A lower bound worked in full for HCSH⁺, (3e, 3o)

The model geometry is planar Cs, with these bond lengths in Å: C–S 1.59; C–H1 1.10; S–H2 1.38. Angles: H1–C–S 138°, H2–S–C 98°. Dihedral: H1–C–S–H2 180°. H is the Coulomb Hamiltonian of 3 electrons in the 3 natural orbitals of a ²A′ CASSCF/cc-pVDZ solution, with 10 inner orbitals (9 a′, 1 a″) kept full.

Orbitals (Cs labels; main atomic weights):
1 (a″): π(C–S); S 3p 66%, C 2p 33%
2 (a′): on C; C 2p 80%, C 2s 13%
3 (a″): π*(C–S); C 2p 64%, S 3p 33%

With E_pq = Σ_σ a†_pσ a_qσ, and leaving out the constant energy of the nuclei and inner orbitals, H = Σ h_pq E_pq + ½ Σ (pq|rs)(E_pq E_rs − δ_qr E_ps). The integrals below, rounded to whole millihartrees (mEh), define this finite model, whose lower bounds say nothing about the continuum. Those not related to them by permutation symmetry are zero.
h₁₁ = −1508, h₂₂ = −1450, h₃₃ = −1297, h₁₃ = −69
(11|11) = 429, (22|22) = 585, (33|33) = 453, (11|22) = 361, (11|33) = 413, (22|33) = 430
(12|12) = 12, (13|13) = 120, (23|23) = 25
(11|13) = −16, (12|23) = 15, (13|22) = 108, (13|33) = 41

Enclose its lowest doublet energy E by a trial state and a certificate short enough to check.

Energy bounds are rounded outwards (lower ones down, upper ones up), and floors on eigenvalues and the certificate's constant are rounded down. Gaps come from the printed energies.

The determinant Φ with occupations |210⟩ has E₀ = 2h₁₁ + h₂₂ + (11|11) + 2(11|22) − (12|12) = −3327. These orthogonal functions have its spin:
E₃₁²Φ/2, with coupling to Φ (13|13) = 120, lies −2h₁₁ + 2h₃₃ − (11|11) + (33|33) − 2(11|22) + 2(22|33) + (12|12) − (23|23) = 571 above it
E₃₂E₂₁Φ, with squared norm 2 and coupling to Φ h₁₃ + (11|13) + (12|23) + (13|22) = 38
On Φ and these, H − E₀ has the lower triangle [0; 120, 571; 38, 50, 470]. The coefficients 1, −0.2, −0.05 give E ≤ −3327 − 26.785/1.045 ≤ −3352.63. Full CI, which is numerically exact, gives E ≤ −3353.527, so the correlation energy E₀ − E is 26.527 mEh.

On 3 electrons, H is a sum over pairs of K = (h + h′)/2 + v, where h and h′ act on the pair's two electrons and v is their repulsion. A doublet has on average 1.5 singlet and 1.5 triplet pairs. Each costs at least K's lowest eigenvalue for its spin (the D condition). The normalized pair 11 has 2×(−1508)/2 + 429 = −1079.0, and 12 has (−1508 − 1450)/2 + 361 ± 12. Here are K's blocks, as rounded lower triangles, each with a floor on its eigenvalues that was proved by exact elimination.
Singlet 11, 13, 22, 33: [−1079.0; −71.4, −869.5; 12.0, 21.2, −865.0; 120.0, 9.2, 25.0, −844.0] ≥ −1147.1
Singlet 12, 23: [−1106.0; 88.5, −918.5] ≥ −1141.2
Triplet 12, 23: [−1130.0; −58.5, −968.5] ≥ −1149.0
Triplet 13: −1109.5
So E ≥ −1.5×1147.1 − 1.5×1149.0 ≥ −3444.2, a gap of 342% of the correlation energy.

Holes give the Q condition. The full shell has the Fock elements F₁₁ = −1508 + 429 + 2×361 − 12 + 2×413 − 120 = 337, F₂₂ = −1450 + 585 + 2×361 − 12 + 2×430 − 25 = 680, F₃₃ = −1297 + 453 + 2×413 − 120 + 2×430 − 25 = 697 and F₁₃ = 157, and the energy tr(h + F) = −2541. Its 3 holes have −F for h and the same repulsion, and form 1.5 singlet and 1.5 triplet pairs.
Singlet 11, 13, 22, 33: [92.0; −133.6, 16.0; 12.0, 21.2, −95.0; 120.0, −53.0, 25.0, −244.0] ≥ −285.3
Singlet 12, 23: [−135.5; 44.5, −233.5] ≥ −250.7
Triplet 12, 23: [−159.5; −14.5, −283.5] ≥ −285.2
Triplet 13: −224.0
So E ≥ −2541 − 1.5×285.3 − 1.5×285.2 ≥ −3396.8, a gap of 163%.

Subtracting squares first does better. Let γ_pq = ⟨E_pq⟩ and Γ_pq,rs = Σ_στ ⟨a†_pσ a†_qτ a_sτ a_rσ⟩ = Γ_qp,sr = Γ_rs,pq in a real state, so that ⟨H⟩ = Σ h_pq γ_pq + ½ Σ (pr|qs) Γ_pq,rs. ‖B‖² is ⟨B†B⟩ summed over any spin components, P†_pq = a†_p↑a†_q↓ + a†_q↑a†_p↓ (one term if p = q), and σ_pq = a†_p σ a_q with Pauli's matrices.
s₁ = ‖P†₁₃ − 0.73P†₁₁ − 0.15P†₃₃‖² = 2.5554 − 1.5329γ₁₁ − 1.0225γ₃₃ + 1.76γ₁₃ + 0.26645Γ₁₁,₁₁ + Γ₁₃,₁₃ + Γ₁₃,₃₁ + 0.01125Γ₃₃,₃₃ − 1.46Γ₁₁,₁₃ + 0.1095Γ₁₁,₃₃ − 0.3Γ₁₃,₃₃
s₂ = ‖P†₂₂ + 0.05P†₁₁‖² = 1.0025 − 0.0025γ₁₁ − γ₂₂ + 0.00125Γ₁₁,₁₁ + 0.5Γ₂₂,₂₂ + 0.05Γ₁₁,₂₂
s₃ = ‖σ₁₃ + 0.21σ₃₃ − 0.2σ₃₁ − 0.11σ₂₂‖² = 0.12γ₁₁ + 0.0363γ₂₂ + 3.1323γ₃₃ − 0.252γ₁₃ − 2.08Γ₁₃,₁₃ − 1.04Γ₁₃,₃₁ − 0.0363Γ₂₂,₂₂ + 0.0462Γ₂₃,₂₃ + 0.0924Γ₂₃,₃₂ − 0.1323Γ₃₃,₃₃ + 1.2Γ₁₁,₃₃ + 0.352Γ₁₂,₂₃ + 0.176Γ₁₂,₃₂ − 1.008Γ₁₃,₃₃

In ⟨H⟩ − 161.2s₁ − 118.6s₂ − 81.8s₃, these coefficients change:
constant: −2.5554×161.2 − 1.0025×118.6 ≥ −530.83
γ₁₁: −1508 + 1.5329×161.2 + 0.0025×118.6 − 0.12×81.8 ≈ −1270.42
γ₂₂: −1450 + 118.6 − 0.0363×81.8 ≈ −1334.37
γ₃₃: −1297 + 1.0225×161.2 − 3.1323×81.8 ≈ −1388.4
γ₁₃: −138 − 1.76×161.2 + 0.252×81.8 ≈ −401.1
Γ₁₁,₁₁: 214.5 − 0.26645×161.2 − 0.00125×118.6 ≈ 171.4
Γ₁₃,₁₃: 413 − 161.2 + 2.08×81.8 ≈ 421.94
Γ₁₃,₃₁: 120 − 161.2 + 1.04×81.8 ≈ 43.87
Γ₂₂,₂₂: 292.5 − 0.5×118.6 + 0.0363×81.8 ≈ 236.17
Γ₂₃,₂₃: 430 − 0.0462×81.8 ≈ 426.22
Γ₂₃,₃₂: 25 − 0.0924×81.8 ≈ 17.44
Γ₃₃,₃₃: 226.5 − 0.01125×161.2 + 0.1323×81.8 ≈ 235.51
Γ₁₁,₁₃: −32 + 1.46×161.2 ≈ 203.35
Γ₁₁,₂₂: 12 − 0.05×118.6 = 6.07
Γ₁₁,₃₃: 120 − 0.1095×161.2 − 1.2×81.8 ≈ 4.19
Γ₁₂,₂₃: 30 − 0.352×81.8 ≈ 1.21
Γ₁₂,₃₂: 216 − 0.176×81.8 ≈ 201.6
Γ₁₃,₃₃: 82 + 0.3×161.2 + 1.008×81.8 ≈ 212.81
Sharing each, unrounded, among its equal moments gives new integrals, and a new K.
Singlet 11, 13, 22, 33: [−927.62; 1.98, −863.59; 6.07, 21.21, −862.03; 4.19, 8.67, 25.00, −917.38] ≥ −929.50
Singlet 12, 23: [−929.39; 1.13, −917.72] ≥ −929.51
Triplet 12, 23: [−953.39; 0.08, −952.60] ≥ −953.40
Triplet 13: at least −951.34
So E ≥ −530.83 − 1.5×929.51 − 1.5×953.40 ≥ −3355.20, a gap of 6.3%, and with the short trial state −3355.20 ≤ E ≤ −3352.63.

What each square buys, with the weights optimized afresh each time:
square | E ≥ with those up to it | E ≥ with all but it
s₁ | −3396.5 | −3444.1
s₂ | −3373.2 | −3396.5
s₃ | −3355.2 | −3373.2

A semidefinite program over all squares of aa, a†a† and a†a (DQG) certifies −3354.380 (a gap of 3.2%, in 0.05 s). Adding T1 and T2′, the sums of two squares of cubic operators whose three-electron terms cancel, gives −3353.528 (exact but for rounding).